Casimir bounds for V₁₆ as a ring of 16

Sites 1, 3, 5, 7, 9, 11, 13, 15 are V³⁺ (s = 1); sites 2, 4, 6, 8, 10, 12, 14, 16 are V⁴⁺ (s = 1/2). H = Σ J Sᵢ·Sⱼ over 16 bonds (model values, cm⁻¹):
J = 20 on 1–2, 1–16, 2–3, 3–4, 4–5, 5–6, 6–7, 7–8, 8–9, 9–10, 10–11, 11–12, 12–13, 13–14, 14–15, 15–16
Bound E₀, the lowest of its 1,679,616 energies, by splitting H into solvable pieces.

Bounds are rounded outwards (lower ones down, upper ones up). Gaps, the slack and its shares come from the printed numbers.

If H is a sum of pieces, E₀ is at least the sum of their lowest eigenvalues. S(A) sums the spins on the sites A, so S(A)² = Σ s(s+1) + 2Σ Sᵢ·Sⱼ. Two such spins of sizes a and b, coupled to c (written a ⊗ b → c), have S(A)·S(B) = [c(c+1) − a(a+1) − b(b+1)]/2. Images are under the 16 symmetries generated by (2 16)(3 15)(4 14)(5 13)(6 12)(7 11)(8 10) and (1 3)(4 16)(5 15)(6 14)(7 13)(8 12)(9 11).

Minimizing each bond, E₀ ≥ −16×20×(1/2)×(1 + 1) = −320. That would need S₂·S(1,3) = −2×1 = −2, below its minimum −1.5.

A star is a site with some of its neighbours. A linear program shares the couplings among stars:
  20 S₂·S(1,3) ≥ −20×(1/2)×(2 + 1) = −30 [8 images]
So E₀ ≥ −8×30 = −240.

Any state's mean energy bounds E₀ from above. A collinear state with 2, 4, 6, 8, 10, 12, 14, 16 down satisfies every bond and gives −16×10 = −160. In a coupled state Sᵢ acts as gᵢS(A) (projection theorem), with g = 1 at first. Joining A to B adds the energy K times the product S(A)·S(B), where K = Σ J gᵢgⱼ over the bonds between them:
  Align S(3,5) to 2: g = 1/2.
  Align S(13,15) to 2: g = 1/2.
  S₁₁ with S₁₂, 1 ⊗ 1/2 → 1/2: product (0.75 − 2 − 0.75)/2 = −1, K = 20, energy −20; g scales by (2 − 1)/0.75 = 4/3 and −1/3.
  S₉ with S(11,12), 1 ⊗ 1/2 → 3/2: product (3.75 − 2 − 0.75)/2 = 0.5, K = 0, energy 0; g scales by (2 + 0.5)/3.75 = 2/3 and 1/3.
  S(3,5) with S₄, 2 ⊗ 1/2 → 3/2: product (3.75 − 6 − 0.75)/2 = −1.5, K = 2×20×(1/2) = 20, energy −30; g scales by (6 − 1.5)/3.75 = 6/5 and −1/5.
  S(9,11,12) with S₁₀, 3/2 ⊗ 1/2 → 1: product (2 − 3.75 − 0.75)/2 = −1.25, K = 20×(2/3) + 20×(4/9) = 200/9, energy −250/9; g scales by (3.75 − 1.25)/2 = 5/4 and −1/4.
  S₇ with S(9,10,11,12), 1 ⊗ 1 → 2: product (6 − 2 − 2)/2 = 1, K = 0, energy 0; g scales by 1/2 and 1/2.
  S(7,9,10,11,12) with S₈, 2 ⊗ 1/2 → 3/2: product (3.75 − 6 − 0.75)/2 = −1.5, K = 20×(1/2) + 20×(5/12) = 55/3, energy −27.5; g scales by (6 − 1.5)/3.75 = 6/5 and −1/5.
  S(13,15) with S₁₄, 2 ⊗ 1/2 → 3/2: product (3.75 − 6 − 0.75)/2 = −1.5, K = 2×20×(1/2) = 20, energy −30; g scales by (6 − 1.5)/3.75 = 6/5 and −1/5.
  S₁ with S(13,14,15), 1 ⊗ 3/2 → 5/2: product (8.75 − 2 − 3.75)/2 = 1.5, K = 0, energy 0; g scales by (2 + 1.5)/8.75 = 2/5 and 3/5.
  S(3,4,5) with S(7…12), 3/2 ⊗ 3/2 → 3: product (12 − 3.75 − 3.75)/2 = 2.25, K = 0, energy 0; g scales by 1/2 and 1/2.
  S(1,13,14,15) with S₁₆, 5/2 ⊗ 1/2 → 2: product (6 − 8.75 − 0.75)/2 = −1.75, K = 20×(2/5) + 20×(9/25) = 15.2, energy −26.6; g scales by (8.75 − 1.75)/6 = 7/6 and −1/6.
  S(3,4,5,7…12) with S₆, 3 ⊗ 1/2 → 5/2: product (8.75 − 12 − 0.75)/2 = −2, K = 2×20×(3/10) = 12, energy −24; g scales by (12 − 2)/8.75 = 8/7 and −1/7.
  S(1,13,14,15,16) with S(3…12), 2 ⊗ 5/2 → 9/2: product (24.75 − 6 − 8.75)/2 = 5, K = 20×(−1/21)×(21/50) = −0.4, energy −2; g scales by (6 + 5)/24.75 = 4/9 and 5/9.
  S(1,3…16) with S₂, 9/2 ⊗ 1/2 → 4: product (20 − 24.75 − 0.75)/2 = −2.75, K = 20×(28/135) + 20×(4/21) = 1504/189, energy −4136/189.
So E₀ ≤ −20 − 2×30 − 250/9 − 27.5 − 26.6 − 24 − 2 − 4136/189 < −209.76, with S = 4.

method | certified E₀ | relative gap to −232.65
16 bonds | ≥ −320.00 | 38%
+ 16 stars | ≥ −240.00 | 3.2%
+ mixtures of S(A)², S(B)², S(A)·S(B) on pairs, ≤ 6 connected sites, stars or bicliques (<0.1 s) | ≥ −240.00 | 3.2%
SDP, ⟨O†O⟩ ≥ 0 for O linear in the spins (12 moments, <0.1 s) | ≥ −391.92 | 68%
SDP, O quadratic (454 moments, 0.8 s) | ≥ −234.73 | 0.89%
collinear | ≤ −160.00 | 31%
coupled | ≤ −209.76 | 9.8%
matrix-product state (80 multiplets kept, S = 4, 2 s) | ≤ −232.65 | 0

Uncertified ⟨Sᵢ·Sⱼ⟩, averaged over images, in the matrix-product state (coupled state in brackets): −0.727 (−0.656) on 1–2. The last split's slack, −232.65 + 240 = 7.35, divides among its pieces by how far their means in that state (from unrounded correlations) exceed their minima:
piece | mean | minimum | share with images
20 S₂·S(1,3) | −29.082 | −30 | 100%